Certified bond orders and spin densities of a nine-site piece of the triangular lattice in the extended Hubbard model

The sites, with one orbital each, lie on a triangular grid:

 1   2
   3   4   5   6
         7   8
           9

The 14 nearest-neighbour bonds are 1–2–3–4–5–6, 7–8–9, 1–3, 2–4, 4–7, 5–7, 5–8, 6–8 and 7–9. The Hamiltonian is H = −t Σ hᵢⱼ + U Σ nᵢ↑nᵢ↓ + V Σ (nᵢ − 1)(nⱼ − 1), where hᵢⱼ = Σσ (c†ᵢσ cⱼσ + h.c.) hops along a bond. Here t = 1, U = 3 and V = 1.5 on the bonds, so energies are in units of t.

Consider the lowest state of this finite lattice model with seven electrons and total spin S = Sᶻ = 1/2, or the equal mixture if there are several. We bound its expectation values of 12 local operators X, such as h₂₃, Sᶻ₆, n₆↑n₆↓ and S₁·S₂. A bond's order is ⟨hᵢⱼ⟩/2.

Bounds are rounded outwards (lower ones down, upper ones up, after a tiny safety margin that can shift even round values). Ratios and percentages come from the printed numbers.

The one-electron levels are −3.382, −2.389, −0.618, −0.442, 0.783, 1, 1.430, 1.618 and 2, so seven free electrons leave an open shell, with one in the orbital at −0.442. Site by site, the frontier orbital is (0.49, 0.11, 0.11, −0.55, −0.23, 0.31, −0.23, 0.37, 0.31) at −0.442. A Lanczos vector of spin 1/2 over 10,584 determinants shows that the lowest doublet has ⟨H⟩ ≤ −11.3658, against −10.9840 for the best determinant found, a correlation energy of 0.3818. So that doublet's ⟨X⟩ lies between the least and greatest values over all moments that obey its ceiling on ⟨H⟩, make ⟨A†B⟩ a positive semidefinite matrix, and have ⟨A†Z⟩ = 0 for Z = Σnᵢ − 7 and the total Sᶻ − 1/2 and S⁺. They are also invariant under the four permutations of the sites that preserve H. A and B run over 1, cᵢσ, nᵢ, nᵢ↑nᵢ↓, cᵢ↑cᵢ↓ and the spins Sᵢ and the families below, together with adjoints, spin-rotated images and i ↔ j.

level | added | moments | ⟨H⟩ ≥ | room under the ceiling | room/correlation energy | seconds for all X
1 | nᵢ↓cᵢ↑ on the 9 sites | 364 | −13.6551 | 2.2893 | 600% | 3.1
2 | Sᶻᵢcⱼ↑ + S⁻ᵢcⱼ↓ on the 14 bonds | 948 | −13.5830 | 2.2172 | 581% | 23
3 | nᵢcⱼ↑ on the 14 bonds | 1775 | −11.8115 | 0.4457 | 117% | 94
4 | stationarity conditions, ⟨[H, A†B]⟩ = 0, true of any eigenstate, for A and B of the form cᵢ↑ or nᵢ↓cᵢ↑ | 1870 | −11.7859 | 0.4201 | 110% | 120

Each end of each interval on ⟨X⟩ has its own verified certificate.

X | free electrons | level 1 | level 2 | level 3 | level 4 | symmetry-averaged trial state
h₁₂ | 1.072 | [−0.35, 1.42] | [−0.24, 1.42] | [0.574, 1.375] | [0.663, 1.306] | 1.199
h₂₃ | 1.236 | [−0.64, 1.98] | [−0.52, 1.97] | [0.525, 1.629] | [0.673, 1.420] | 1.212
h₂₄ | 0.798 | [−0.57, 1.42] | [−0.55, 1.41] | [0.162, 1.136] | [0.306, 1.017] | 0.587
h₄₅ | 0.789 | [−0.49, 1.42] | [−0.45, 1.42] | [0.367, 1.257] | [0.449, 1.174] | 1.054
h₅₆ | 1.359 | [−0.51, 1.92] | [−0.48, 1.91] | [0.388, 1.567] | [0.483, 1.505] | 0.759
h₂₃ − h₂₄ | 0.438 | [−1.60, 2.12] | [−1.49, 2.09] | [−0.351, 1.248] | [−0.140, 0.981] | 0.625
Sᶻ₆ | 0.048 | [−0.25, 0.36] | [−0.24, 0.36] | [−0.129, 0.317] | [−0.078, 0.287] | 0.203
Sᶻ₈ | 0.067 | [−0.25, 0.50] | [−0.25, 0.50] | [−0.211, 0.300] | [−0.181, 0.211] | −0.045
n₄↑n₄↓ | 0.128 | [−0.01, 0.90] | [−0.01, 0.89] | [0.018, 0.570] | [0.038, 0.472] | 0.309
n₆↑n₆↓ | 0.266 | [−0.01, 0.55] | [−0.01, 0.54] | [0.000, 0.234] | [0.009, 0.183] | 0.049
S₁·S₂ | −0.107 | [−0.69, 0.69] | [−0.42, 0.16] | [−0.287, −0.014] | [−0.276, −0.025] | −0.168
S₅·S₆ | −0.171 | [−0.67, 0.67] | [−0.56, 0.17] | [−0.368, 0.051] | [−0.353, 0.042] | −0.033

Level 3 proves that the interaction lowers ⟨n₆↑n₆↓⟩. No level proves that ⟨h₂₃⟩ > ⟨h₂₄⟩, that the interaction lowers ⟨S₁·S₂⟩ or that the spin density on site 8 is negative, as in the trial state. Subtracting level 4's intervals of h₂₃ and h₂₄ would give [−0.344, 1.114], 1.30 times as wide as bounding the difference itself. Stationarity narrows the intervals by 6% for S₅·S₆ up to 32% for h₂₃.

A worse trial state raises the ceiling. At level 3 the interval for h₂₄ then grows like this:

ceiling raised by | room | interval | width/√room
0 | 0.4457 | [0.162, 1.136] | 1.5
0.4 | 0.8457 | [−0.051, 1.265] | 1.4
1 | 1.4457 | [−0.299, 1.366] | 1.4
7 | 7.4457 | [−1.399, 1.415] | 1.0

From the first row to the third, the width goes as the room to the power 0.46, near the ½ expected if the least energy at fixed ⟨X⟩ is quadratic in ⟨X⟩.